Sums of squares for a spin-½ chain with XXZ, YZY and ZX terms

Each site n ∈ ℤ has a spin ½, with Pauli matrices Xₙ, Yₙ, Zₙ, and

H = Σₙ [XₙXₙ₊₁Zₙ₊₂ − YₙZₙ₊₁Yₙ₊₂ − 0.25 ZₙXₙ₊₁].

Bound the ground-state energy per site, e, by writing H as a constant plus squares.

Bounds are rounded outwards (lower ones down, upper ones up), but values after ≈ are rounded to the nearest. Gaps come from the printed numbers.

Term by term, e ≥ −2.25. Anticommuting terms do better, with a term shared among its translates where that helps: (−0.125Z₁X₂ − 0.125Z₂X₃)² = 0.03125 and ((1/3)X₁X₂Z₃ + (1/3)X₂X₃Z₄ + (1/3)X₃X₄Z₅ − Y₃Z₄Y₅)² = 4/3, so e ≥ −√0.03125 − √(4/3) ≥ −1.332.

A square A†A has a nonnegative mean, and a Pauli string's lies in [−1, 1]. Write ≃ for equality once summed over translates.
A = 12 − 2iY₂Z₄ + 5X₁X₂Z₃ + 2X₁Y₂Y₃ + 5X₂X₃Z₄ − 2X₂Y₃Y₄ − 10Y₂Z₃Y₄ has A†A = 306 − 60Z₃X₄ + 120X₁X₂Z₃ + 48X₁Y₂Y₃ + 120X₂X₃Z₄ − 48X₂Y₃Y₄ − 240Y₂Z₃Y₄ ≃ 306 − 60Z₁X₂ + 240X₁X₂Z₃ − 240Y₁Z₂Y₃.
The summand of H is then ≃ (1/240) A†A − 51/40, so e ≥ −51/40 ≈ −1.2750.

A better choice:
B = 9 − 3Z₃X₄ + 2X₁X₂Z₃ − 7Y₁Z₂Y₃ + 3X₃X₄Z₅ has B†B = 152 − 54Z₃X₄ + 36X₁X₂Z₃ − 126Y₁Z₂Y₃ + 54X₃X₄Z₅ − 12X₁X₂X₄ ≃ 152 − 54Z₁X₂ + 90X₁X₂Z₃ − 126Y₁Z₂Y₃ − 12X₁X₂X₄.
C = 11 + 2Z₃X₄ + 4X₁X₂Z₃ + 5X₂X₃Z₄ + 4X₃X₄Z₅ − 10Y₃Z₄Y₅ has C†C = 282 + 44Z₃X₄ + 88X₁X₂Z₃ + 110X₂X₃Z₄ + 20X₂Y₃Y₄ + 88X₃X₄Z₅ + 40X₃Y₄Y₅ − 220Y₃Z₄Y₅ + 16X₁X₂X₄ ≃ 282 + 44Z₁X₂ + 286X₁X₂Z₃ + 60X₁Y₂Y₃ − 220Y₁Z₂Y₃ + 16X₁X₂X₄.
D = 4X₁Z₂ − 3Y₁Y₂ + 4iX₂Y₃ + 2iY₂Z₃ − 2X₁X₃ − 3iZ₁Y₃ has D†D = 58 − 48Z₁X₂ − 32Z₂X₃ + 32X₁X₂Z₃ − 58X₁Y₂Y₃ − 48Y₁Z₂Y₃ ≃ 58 − 80Z₁X₂ + 32X₁X₂Z₃ − 58X₁Y₂Y₃ − 48Y₁Z₂Y₃.
The summand of H is then ≃ 0.00298 B†B + 0.00229 C†C + 0.0024 D†D − 1.23794 + 0.00216 Z₁X₂ + 0.00006 X₁X₂Z₃ + 0.0018 X₁Y₂Y₃ − 0.00552 Y₁Z₂Y₃ − 0.00088 X₁X₂X₄, so e ≥ −1.24836, after subtracting the sizes of the leftover strings.

Matrix-product states of bond dimension χ give e ≤ −0.763 (χ = 2), −0.99999 (χ = 4), −1.083 (χ = 8) and −1.132 (χ = 16 to 32). From its unrounded means, the best has ⟨B†B⟩ = 15, ⟨C†C⟩ = 22 and ⟨D†D⟩ = 6.0. With their weights these contribute 0.045 + 0.050 + 0.014 = 0.109 to its excess of about 0.116 over −1.24836, and the leftover strings the rest. The best product state found has −0.516, which puts the correlation energy at about 0.616. Gaps to −1.132 below are fractions of that.

A semidefinite program finds the best squares built from all strings, of limited length, in a window of sites, with leftover terms of H bounded by their size:

most factors | most sites spanned | window | strings | e ≥ | gap | time
1 | 1 | 4 | 13 | −2.25 | 181% | 0.01 s
1 | 1 | 12 | 37 | −2.25 | 181% | 0.02 s
2 | 2 | 4 | 40 | −1.458 | 53% | 0.03 s
2 | 2 | 10 | 112 | −1.393 | 42% | 0.3 s
2 | 3 | 6 | 100 | −1.235 | 17% | 0.2 s
3 | 3 | 4 | 112 | −1.266 | 22% | 0.2 s
3 | 3 | 6 | 208 | −1.174 | 6.8% | 2 s
2 | 3 | 10 | 184 | −1.233 | 16% | 2 s

So −1.174 ≤ e ≤ −1.132. The lower bound comes from the row (3, 3, 6), by a separate certificate that is not printed. The row (2, 3, 6) falls from −1.235 to −1.286 when the squares may not use YₙZₙ₊₁ anywhere, −1.284 without XₙZₙ₊₁, −1.279 without ZₙYₙ₊₂, −1.278 without Xₙ, −1.254 without XₙYₙ₊₁, −1.253 without YₙYₙ₊₁, −1.252 without ZₙZₙ₊₁ and −1.241 without YₙXₙ₊₁. Other strings, which it uses no more than these, were not tested.

uncertified mean | best row's optimum | trial state
XₙXₙ₊₁Zₙ₊₂ | −0.303 | −0.230
YₙZₙ₊₁Yₙ₊₂ | 0.821 | 0.875
ZₙXₙ₊₁ | 0.195 | 0.114
XₙYₙ₊₁Yₙ₊₂ | −0.198 | −0.112
XₙXₙ₊₁Xₙ₊₃ | 0.016 | −0.018